Certifying the spin gap of the complete graph on 5 sites in the Hubbard model

The five sites have one orbital each, and the 10 bonds are 1–2–3–4–5, 1–3, 1–4, 1–5, 2–4, 2–5 and 3–5. The Hamiltonian is H = −t Σ hᵢⱼ + U Σ nᵢ↑nᵢ↓, where hᵢⱼ = Σσ (c†ᵢσ cⱼσ + h.c.) hops along a bond. Here t = 1 and U = 3, so energies are in units of t.

For four electrons in this finite lattice model, E(S) is the lowest energy with total spin S. Which spin lies lowest, and by how much?

Bounds are rounded outwards (lower ones down, upper ones up, after a tiny safety margin that can shift even round values). Gaps and percentages come from the rounded numbers.

The one-electron levels are −4 and 1 (four times), so four free electrons leave an open shell, with two in the four orbitals at 1.

S | multiplets | free electrons | E(S) ≤ (numerical eigenvector)
0 | 50 | −6.00 | −4.687
1 | 45 | −6.00 | −4.567
2 | 5 | −1.00 | −0.999

The trial states suggest Δ = E(1) − E(0) ≈ 0.120, but a positive lower bound on Δ needs a lower bound on E(1) above −4.687. We minimize ⟨H⟩ over moments for which ⟨A†B⟩ is a positive semidefinite matrix, and verify the dual solution in interval arithmetic. The sector enters as ⟨A†Z⟩ = 0 for Z = Σnᵢ − 4 and the total Sᶻ − S and S⁺, which annihilate a multiplet's top state. Operators that lead to an impossible sector are set to annihilate the state. Moments are averaged over the 120 permutations of the sites that preserve H. Rung 0 draws A and B from 1, cᵢσ, nᵢ, nᵢ↑nᵢ↓, cᵢ↑cᵢ↓ and the spins Sᵢ, and each later rung adds a family, all together with adjoints, spin-rotated images and i ↔ j.

rung | added | moments | seconds | E(0) ≥ | E(1) ≥ | Δ ≥ | Δ ≤
0 | – | 8 and 13 | 0.05 | −6.001 | −6.001 | −1.314 | 1.434
1 | nᵢ↓cᵢ↑ on the 5 sites | 10 and 17 | 0.06 | −5.441 | −4.646 | 0.041 | 0.874
2 | Sᶻᵢcⱼ↑ + S⁻ᵢcⱼ↓ on the 10 bonds | 15 and 28 | 0.09 | −4.759 | −4.590 | 0.097 | 0.192
3 | c†ᵢσ cⱼσ′ and cᵢσ cⱼσ′ on the 10 bonds | 18 and 33 | 0.2 | −4.738 | −4.568 | 0.119 | 0.171
4 | nᵢcⱼ↑ on the 10 bonds | 22 and 41 | 0.2 | −4.738 | −4.568 | 0.119 | 0.171
5 | c†ⱼ↓cᵢ↑cᵢ↓ on the 10 bonds | 26 and 49 | 0.2 | −4.690 | −4.568 | 0.119 | 0.123
6 | the spin-½ parts of c†cc, one factor per site, on the 10 connected triples | 28 and 54 | 0.5 | −4.688 | −4.568 | 0.119 | 0.121

Rung 1 is the first to prove Δ > 0, and the last bracket is 1.7% as wide as the expected gap. For the other spins, a certified diagonalization gives E(2) ≥ −1.001. So the ground state is a singlet, and these bounds put every other spin at least 0.119 higher. Here the sectors are small enough for verified Cholesky factorizations of H − E. With the numerical eigenvectors they give −4.6871 ≤ E(0) ≤ −4.6870 and −4.5678 ≤ E(1) ≤ −4.5677, so 0.1192 ≤ Δ ≤ 0.1194. The differences of each rung's two lower bounds, 0.795, 0.169, 0.170, 0.170, 0.122 and 0.120 from rung 1 on, are only estimates. At rung 6, a rotation-invariant mixture with only ⟨S²⟩ ≥ 2 has 28 moments and gives E(1) ≥ −4.573, a loss of 0.005. Keeping Sᶻ = 1 but dropping the condition on S⁺ gives −4.568, with no loss at these digits.

Some uncertified moments at rung 6, beside the symmetry-averaged trial states', are:

moment | S = 0, optimum | S = 0, trial | S = 1, optimum | S = 1, trial
⟨Sᶻ₁⟩ | 0.000 | 0.000 | 0.200 | 0.200
⟨h₁₂⟩ | 0.563 | 0.563 | 0.565 | 0.565
electrons per orbital at −4.000 | 1.927 | 1.927 | 1.929 | 1.929
electrons per orbital at 1.000 | 0.518 | 0.518 | 0.518 | 0.518

For other values of U the first rungs give these lower bounds on Δ.

U | E(0) ≤ | E(1) ≤ | difference | rung 1 | rung 2 | rung 3 | rung 4 | rung 5 | rung 6
−8 | −18.744 | −12.481 | 6.263 | 6.120 | 6.134 | 6.262 | 6.262 | 6.262 | 6.262
−2 | −8.898 | −7.347 | 1.551 | 1.525 | 1.535 | 1.550 | 1.550 | 1.550 | 1.550
1 | −5.464 | −5.440 | 0.024 | 0.014 | 0.019 | 0.023 | 0.023 | 0.023 | 0.023
2 | −5.036 | −4.964 | 0.072 | 0.035 | 0.059 | 0.071 | 0.071 | 0.071 | 0.071
4 | −4.399 | −4.241 | 0.158 | 0.026 | 0.123 | 0.157 | 0.157 | 0.157 | 0.157
8 | −3.643 | −3.428 | 0.215 | −0.130 | 0.147 | 0.214 | 0.214 | 0.214 | 0.214
16 | −2.976 | −2.798 | 0.178 | −0.367 | 0.087 | 0.177 | 0.177 | 0.177 | 0.177